Sturmian bounds for LiH₃⁵⁺ as an evenly spaced chain

Nuclei 1–4, of charges 1, 1, 1, 3, are fixed on the z axis at 0, 0.6, 1.2 and 1.8. An electron in ℝ³, at distances r₁, …, r₄ from them, has H = −½Δ − 1/r₁ − 1/r₂ − 1/r₃ − 3/r₄ in atomic units. We enclose its ground energy E.

Bounds are rounded outwards (lower ones down, upper ones up), and the ratios Mv/v up for E's lower bound and down for its upper one. Gaps and percentages of −E come from the printed bounds.

The point group is C∞v, and no two sites are equivalent. The table gives the distances Rᵢⱼ, the potential of the other charges Zⱼ, and ⟨H⟩ (rounded up) in each nucleus's own 1s orbital. Distances, overlaps and matrices are shown rounded, but used unrounded.
site | to 1 | to 2 | to 3 | to 4 | Σ Zⱼ/Rᵢⱼ | 1s energy
1 | 0 | 0.6 | 1.2 | 1.8 | 4.17 | −3.56
2 | 0.6 | 0 | 0.6 | 1.2 | 5.83 | −4.22
3 | 1.2 | 0.6 | 0 | 0.6 | 7.50 | −4.62
4 | 1.8 | 1.2 | 0.6 | 0 | 3.06 | −7.42
Site 4 gives E ≤ −7.42, and merging all 6 units of charge gives E ≥ −18.

In the inner product of −½Δ + k²/2, k/rᵢ = Σₙ Pᵢₙ/n, where Pᵢₙ projects on the n² Sturmians of shell n about site i (hydrogen orbitals, all with exponent k). So H ≥ −k²/2 exactly when K = Σ ZᵢPᵢₙ/n is at most k (Birman–Schwinger). Past shell N, replacing 1/n by 1/(N+1) raises K and gives a lower bound on E, while replacing it by 0 gives an upper bound. As Σₙ Pᵢₙ = 1, either leaves a finite matrix.

For N = 1, K ≤ 3 + ½Σ ZᵢPᵢ₁, and that sum's nonzero eigenvalues are those of Mᵢⱼ = S(Rᵢⱼ)Zⱼ, with the overlap S(R) = (1+kR)e^(−kR). For a positive v, the top one lies between the least and greatest (Mv)ᵢ/vᵢ (Collatz–Wielandt). At k = 4.6, S(0.6) = 0.238, S(1.2) = 0.026 and S(1.8) = 0.0024. Here are M and a v:
M | 1 | 2 | 3 | 4 | v | Mv/v
1 | 1 | 0.238 | 0.026 | 0.007 | 1 | 1.279
2 | 0.238 | 1 | 0.238 | 0.078 | 1 | 1.633
3 | 0.026 | 0.238 | 1 | 0.714 | 1 | 2.692
4 | 0.002 | 0.026 | 0.238 | 3 | 2 | 3.134
So K ≤ 3 + 3.134/2 ≤ 4.6, and E ≥ −10.58.
For the upper bound, K ≥ Σ ZᵢPᵢ₁. At k = 3.2, S(0.6) = 0.428, S(1.2) = 0.104 and S(1.8) = 0.021. Here are M and a v:
M | 1 | 2 | 3 | 4 | v | Mv/v
1 | 1 | 0.428 | 0.104 | 0.064 | 0 | –
2 | 0.428 | 1 | 0.428 | 0.312 | 0 | –
3 | 0.104 | 0.428 | 1 | 1.284 | 1 | 3.568
4 | 0.021 | 0.104 | 0.428 | 3 | 2 | 3.214
So K reaches 3.214 ≥ 3.2, and E ≤ −5.12.

More shells, with k tuned, give these bounds in interval arithmetic. Only functions invariant under C∞v are needed, as the ground state is positive.
N | functions | tail 6/(N+1) | lower | upper | gap/(−E) | time
1 | 4 | 3 | −10.4 | −5.3 | 67% | 20 ms
2 | 12 | 2 | −8.65 | −6.36 | 30% | 10 ms
3 | 24 | 3/2 | −8.10 | −6.94 | 15% | 20 ms
4 | 40 | 6/5 | −7.89 | −7.27 | 8.1% | 20 ms
6 | 84 | 6/7 | −7.76 | −7.52 | 3.1% | 20 ms
8 | 144 | 2/3 | −7.72 | −7.60 | 1.6% | 30 ms
12 | 312 | 6/13 | −7.686 | −7.647 | 0.51% | 90 ms
16 | 544 | 6/17 | −7.679 | −7.659 | 0.26% | 0.3 s
20 | 840 | 2/7 | −7.676 | −7.664 | 0.16% | 0.7 s
From N = 12 to 20 the gap falls like N^−2.3. The upper bound passes site 4's −7.42 by N = 6. An uncertified Ritz calculation in 217 Gaussians gives −7.671.

A cut only misprices the weight beyond it. Here, uncertified, are the N = 20 trial state's weights ⟨Pᵢₙ⟩ in percent, the Gaussians' ⟨1/rᵢ⟩ = −∂E/∂Zᵢ, and the same derivative of the N = 2 lower bound.
site | n=1 | 2 | 3 | 4 | 5 | 6 | 7 | n>7 | ⟨1/rᵢ⟩ | at N=2
1 | 0.3 | 2.5 | 10.3 | 21.7 | 22.1 | 11.7 | 7.6 | 23.8 | 0.622 | 1.26
2 | 4.3 | 16.4 | 30.0 | 20.9 | 8.5 | 5.5 | 3.1 | 11.3 | 0.992 | 1.33
3 | 33.3 | 39.1 | 14.8 | 4.4 | 2.3 | 1.6 | 1.0 | 3.5 | 1.88 | 1.96
4 | 87.6 | 10.1 | 1.7 | 0.3 | 0.1 | 0.1 | <0.1 | 0.1 | 2.93 | 3.68
So ⟨−½Δ⟩ ≈ −7.671 + 0.622 + 0.992 + 1.88 + 3×2.93 ≈ 4.6. Cutting only some sites from 20 shells to 2 drops the lower bound from −7.676 to −8.163 for {1} (6.4% of −E), −7.934 for {2} (3.4%), −7.748 for {3} (0.94%) and −7.685 for {4} (0.12%).

Changing the charge of {4}, at N = 20:
charge | E
0.75 | [−3.53928, −3.53874]
1.5 | [−4.4489, −4.4478]
2.25 | [−5.7743, −5.7704]
3 | [−7.676, −7.664]
3.75 | [−10.171, −10.147]
4.5 | [−13.247, −13.205]
E is concave in it, with slope −⟨1/r₄⟩. So the chords from 3 to 2.25 and 3.75 prove 2.5 ≤ ⟨1/r₄⟩ ≤ 3.35.